Pairing of 24 active electrons in shells of a cubic grain: quasi-spin bounds

Above twelve frozen levels, the model keeps five levels at ε = 0, 1, 3, 4, 7 (in model units), with room for 6, 4, 6, 6, 6 time-reversed pairs. Of the 24 electrons, two in level 3 stay unpaired (seniority 2), and their fixed energy 6 is left out. With p_j pairs in level j, and S₊ = Σ S_j₊ creating a pair in any state,
H = 2 p₂ + 6 p₃ + 8 p₄ + 14 p₅ − G S₊S₋, G = 0.4.
Bound the lowest energy E in this sector.

Bounds are rounded outwards (lower ones down, upper ones up), and the terms that go into them to the safe side. Gaps come from the printed numbers, unless stated otherwise.

Blocking leaves Ω = 6, 4, 4, 6, 6 places for 11 pairs. The levels are quasi-spins 3, 2, 2, 3, 3, with S_j₊S_j₋ = p_j(Ω_j − p_j + 1). The Fermi sea p = (6, 4, 1, 0, 0) gives E ≤ 14 − 0.4·(6·1 + 4·1 + 1·4) = 8.4. The total quasi-spin is ≤ 13, so its Casimir gives S₊S₋ ≤ 11·16 = 176 and E ≥ 14 − 0.4·176 = −56.4. The state φ that attains 176 fills each level to 11/26, and has energy (11/26)·164 − 70.4 ≤ −1.01.

Schur complement. The state φ draws 11 of 26 places without replacement, so its energy variance is (11·15/25)·[1720/26 − (164/26)²] ≤ 174.022. Orthogonal to φ the quasi-spin is ≤ 12, so S₊S₋ ≤ 10·15 and H ≥ 14 − 0.4·150 = −46. With φ's energy rounded down, the lower root of (−1.016 − E)(−46 − E) = 174.022 gives E ≥ −49.59.

Cauchy–Schwarz. With weights w = 0.23, 0.18, 0.18, 0.23, 0.18 of sum 1, S₊S₋ ≤ Σ S_j₊S_j₋/w_j, so H ≥ Σ f_j(p_j) with convex f_j:
f₁ = −(0.4/0.23) p(7 − p), increments −10.43, −6.96, −3.48, 0, 3.48, 6.96
f₂ = 2 p − (0.4/0.18) p(5 − p), increments −6.89, −2.44, 2.00, 6.44
f₃ = 6 p − (0.4/0.18) p(5 − p), increments −2.89, 1.56, 6.00, 10.44
f₄ = 8 p − (0.4/0.23) p(7 − p), increments −2.43, 1.04, 4.52, 8.00, 11.48, 14.96
f₅ = 14 p − (0.4/0.18) p(7 − p), increments 0.67, 5.11, 9.56, 14.00, 18.44, 22.89
The 11 smallest increments end at 1.56 (next: 2.00) and give p = (4, 2, 2, 2, 1), so E ≥ −20.87 − 9.334 − 1.334 − 1.392 + 0.666 ≥ −32.27.

Two-level pieces. Write H as a sum of four pieces, each with one step of the spectrum and a share of G, so that E is at least the sum of their minima. With q pairs above level k, a piece is tridiagonal in q, for two quasi-spins that Perron–Frobenius makes maximal.
k | piece | quasi-spins | q | lowest ≥
1 | 2 q − 0.06 S₊S₋ | 3, 10 | 5 to 11 | 3.446
2 | 4 q − 0.156 S₊S₋ | 5, 8 | 1 to 11 | −6.704
3 | 2 q − 0.076 S₊S₋ | 7, 6 | 0 to 11 | −6.456
4 | 6 q − 0.108 S₊S₋ | 10, 3 | 0 to 6 | −13.250
Piece 1 has diagonal (4.84, 6, 7.4, 9.04, 10.92, 13.04, 15.4) and off-diagonal −0.06·(√540, √980, √1248, 36, √1100, √660). Shifted by −3.446, its pivots are 1.39, 1.16, 0.911, 0.663, 0.440, 0.589, 7.9 > 0.
Piece 4 has diagonal (−11.88, −6.528, −0.744, 5.472, 12.12, 19.2, 26.712) and off-diagonal −0.108·(√660, √1100, 36, √1248, √980, √540). Shifted by 13.250, its pivots are 1.37, 1.10, 0.872, 1.39, 14.9, 31.7, 40 > 0.
Summing all four, E ≥ −22.97.

Barta. No off-diagonal element of H is positive, so E is at least the least local energy Hψ/ψ of any ψ > 0. With the amplitude Π x_j^p_j on each placement of the 11 pairs, Hψ/ψ = Σ 2ε_j p_j − G[11 + (Σ p_j/x_j)(Σ (Ω_j − p_j) x_j)]. For x = 1, 0.936, 0.561, 0.477, 0.335, the five lowest of the 740 fillings p and the highest are
(0, 0, 4, 6, 1): 86 − 0.4·(11 + 22.694·11.419) ≥ −22.06
(6, 1, 4, 0, 0): 26 − 0.4·(11 + 14.199·7.68) ≥ −22.02
(6, 4, 1, 0, 0): 14 − 0.4·(11 + 12.057·6.555) ≥ −22.02
(0, 0, 0, 6, 5): 118 − 0.4·(11 + 27.504·12.323) ≥ −21.98
(6, 0, 4, 1, 0): 32 − 0.4·(11 + 15.227·8.139) ≥ −21.98
(1, 4, 0, 0, 6): 92 − 0.4·(11 + 23.184·10.106) ≥ −6.12
So E ≥ −22.06.

The projected BCS state (S₁₊ + 0.82 S₂₊ + 0.53 S₃₊ + 0.43 S₄₊ + 0.26 S₅₊)¹¹|blocked⟩/11! has a squared norm of about 145, the t¹¹ coefficient of (1 + t)⁶ (1 + 0.6724 t)⁴ (1 + 0.2809 t)⁴ (1 + 0.1849 t)⁶ (1 + 0.0676 t)⁶. It has ⟨p⟩ ≈ 4.30, 2.50, 1.60, 1.81, 0.793 and, from unrounded values, Σ 2ε_j⟨p_j⟩ ≤ 40.1596 and ⟨S₊S₋⟩ ≥ 141.8539, so E ≤ 40.1596 − 0.4·141.8539 ≤ −16.581. Barta's least and greatest local energies Hψ/ψ for a converged ψ > 0 (740 components, 20 ms) give −16.607 ≤ E ≤ −16.606, with ⟨p⟩ ≈ 4.31, 2.50, 1.60, 1.80, 0.780. That upper bound is a gain of 25.006 on the sea, of which this projected state misses 0.10%.

The column G = 0.4 gives the gap from each lower bound above to −16.606, as a share of that gain. The other two use their own gains, and retuned, unrounded bounds.
method | G = 0.1 | G = 0.4 | G = 1.6 | time
Casimir | 2466% | 159% | 25% | <1 ms
Schur | 2547% | 132% | 8.5% | <1 ms
Cauchy–Schwarz | 524% | 63% | 33% | 30 ms
two-level pieces | 312% | 25% | 1.0% | 40 ms
Barta | 324% | 22% | 0.96% | 40 ms